Local energies for the transverse-field Ising model on two tetrahedra that share an edge

The bonds ⟨ij⟩ are 1–2, 1–3, 1–4, 2–3, 2–4, 3–4, 3–5, 3–6, 4–5, 4–6, 5–6. With Pauli matrices, H = Σ J ZᵢZⱼ − Σ h Xᵢ. Enclose the lowest eigenvalue E₀ for
  (a) J = 1; h = 2
  (b) J = −1; h = 2

Bounds are rounded outwards (lower ones down, upper ones up). Percentages come from the rounded numbers as printed.

(a) No off-diagonal element is positive, so by Perron–Frobenius some ground state is nonnegative and has every symmetry. Up to the site permutations (1 5 2 6), (1 2) and (3 4), and flipping all spins, the amplitudes (with their weights) are ψ₁ on ↑↑↑↑↑↑ (2), ψ₂ on ↓↑↑↑↑↑ (8), ψ₃ on ↑↑↓↑↑↑ (4), ψ₄ on ↓↓↑↑↑↑ (4), ψ₅ on ↓↑↓↑↑↑ (16), ψ₆ on ↓↑↑↑↓↑ (8), ψ₇ on ↑↑↓↓↑↑ (2), ψ₈ on ↓↓↓↑↑↑ (4), ψ₉ on ↓↓↑↑↓↑ (8), ψ₁₀ on ↓↑↓↑↓↑ (8). The weight w counts the configurations that share an amplitude. H is symmetric for the squared norm Σ wψ², and ⟨H⟩ = Σ wψ(Hψ)/Σ wψ². On the amplitudes, H acts as
  (Hψ)₁ = 11ψ₁ − 8ψ₂ − 4ψ₃
  (Hψ)₂ = −2ψ₁ + 5ψ₂ − 2ψ₄ − 4ψ₅ − 4ψ₆
  (Hψ)₃ = −2ψ₁ + ψ₃ − 8ψ₅ − 2ψ₇
  (Hψ)₄ = −4ψ₂ + 3ψ₄ − 4ψ₈ − 4ψ₉
  (Hψ)₅ = −2ψ₂ − 2ψ₃ − ψ₅ − 2ψ₈ − 2ψ₉ − 4ψ₁₀
  (Hψ)₆ = −4ψ₂ − ψ₆ − 4ψ₉ − 4ψ₁₀
  (Hψ)₇ = −4ψ₃ − 5ψ₇ − 8ψ₉
  (Hψ)₈ = −4ψ₄ − 8ψ₅ + ψ₈
  (Hψ)₉ = −2ψ₄ − 4ψ₅ − 4ψ₆ − 2ψ₇ − 3ψ₉
  (Hψ)₁₀ = −8ψ₅ − 4ψ₆ − 3ψ₁₀
The row sums are −1, −7, −11, −9, −13, −13, −17, −11, −15, −15, so E₀ ≥ −17 (Gershgorin).

For any positive ψ, the lowest level is a weighted average of the entry-by-entry ratios Hψ/ψ, as the overlap of ψ with that nonnegative ground state shows. So the least ratio is a lower bound (Barta), while ⟨H⟩ is an upper bound. ψ = (2, 2, 3, 3, 3, 3, 5, 3, 4, 4) gives Hψ = (−6, −24, −35, −27, −43, −43, −69, −33, −52, −48), with ratios of about −3, −12, −11.67, −9, −14.33, −14.33, −13.8, −11, −13, −12. The least gives E₀ ≥ −43/3 ≥ −14.3334, and ⟨H⟩ = (−24 − 384 − 420 − 324 − 2064 − 1032 − 690 − 396 − 1664 − 1536)/(8 + 32 + 36 + 36 + 144 + 72 + 50 + 36 + 128 + 128) = −4267/335 ≤ −12.7373.

ψ = (4, 6, 8, 7, 9, 10, 16, 7, 12, 11) gives Hψ = (−36, −68, −104, −79, −119, −126, −208, −93, −158, −145), with ratios of about −9, −11.33, −13, −11.29, −13.22, −12.6, −13, −13.29, −13.17, −13.18. The least gives E₀ ≥ −93/7 ≥ −13.2858, and ⟨H⟩ = (−288 − 3264 − 3328 − 2212 − 17136 − 10080 − 6656 − 2604 − 15168 − 12760)/(32 + 288 + 256 + 196 + 1296 + 800 + 512 + 196 + 1152 + 968) = −9187/712 ≤ −12.9030.

Hence −13.2858 ≤ E₀ ≤ −12.9030, a gap of 4.8% of the trial energy's depth below the best unsymmetrized configuration (at −5). Numerically (uncertified) E₀ ≈ −12.9309, so the lower bound has 93% of the slack.

(b) Now
  (Hψ)₁ = −11ψ₁ − 8ψ₂ − 4ψ₃
  (Hψ)₂ = −2ψ₁ − 5ψ₂ − 2ψ₄ − 4ψ₅ − 4ψ₆
  (Hψ)₃ = −2ψ₁ − ψ₃ − 8ψ₅ − 2ψ₇
  (Hψ)₄ = −4ψ₂ − 3ψ₄ − 4ψ₈ − 4ψ₉
  (Hψ)₅ = −2ψ₂ − 2ψ₃ + ψ₅ − 2ψ₈ − 2ψ₉ − 4ψ₁₀
  (Hψ)₆ = −4ψ₂ + ψ₆ − 4ψ₉ − 4ψ₁₀
  (Hψ)₇ = −4ψ₃ + 5ψ₇ − 8ψ₉
  (Hψ)₈ = −4ψ₄ − 8ψ₅ − ψ₈
  (Hψ)₉ = −2ψ₄ − 4ψ₅ − 4ψ₆ − 2ψ₇ + 3ψ₉
  (Hψ)₁₀ = −8ψ₅ − 4ψ₆ + 3ψ₁₀
The row sums are −23, −17, −13, −15, −11, −11, −7, −13, −9, −9, so E₀ ≥ −23.

ψ = (4, 2, 2, 2, 1, 1, 1, 1, 1, 1) gives Hψ = (−68, −30, −20, −22, −15, −15, −11, −17, −11, −9), with ratios −17, −15, −10, −11, −15, −15, −11, −17, −11, −9. The least gives E₀ ≥ −17, and ⟨H⟩ = (−544 − 480 − 160 − 176 − 240 − 120 − 22 − 68 − 88 − 72)/(32 + 32 + 16 + 16 + 16 + 8 + 2 + 4 + 8 + 8) = −985/71 ≤ −13.8732.

ψ = (19, 7, 5, 4, 3, 3, 2, 3, 2, 2) gives Hψ = (−285, −105, −71, −60, −39, −41, −26, −43, −30, −30), with ratios of about −15, −15, −14.2, −15, −13, −13.67, −13, −14.33, −15, −15. The least gives E₀ ≥ −15, and ⟨H⟩ = (−10830 − 5880 − 1420 − 960 − 1872 − 984 − 104 − 516 − 480 − 480)/(722 + 392 + 100 + 64 + 144 + 72 + 8 + 36 + 32 + 32) = −1307/89 ≤ −14.6853.

Hence −15 ≤ E₀ ≤ −14.6853, a gap of 8.5% of the trial energy's depth below the best unsymmetrized configuration (at −11). Numerically E₀ ≈ −14.7285, so the lower bound has 86% of the slack.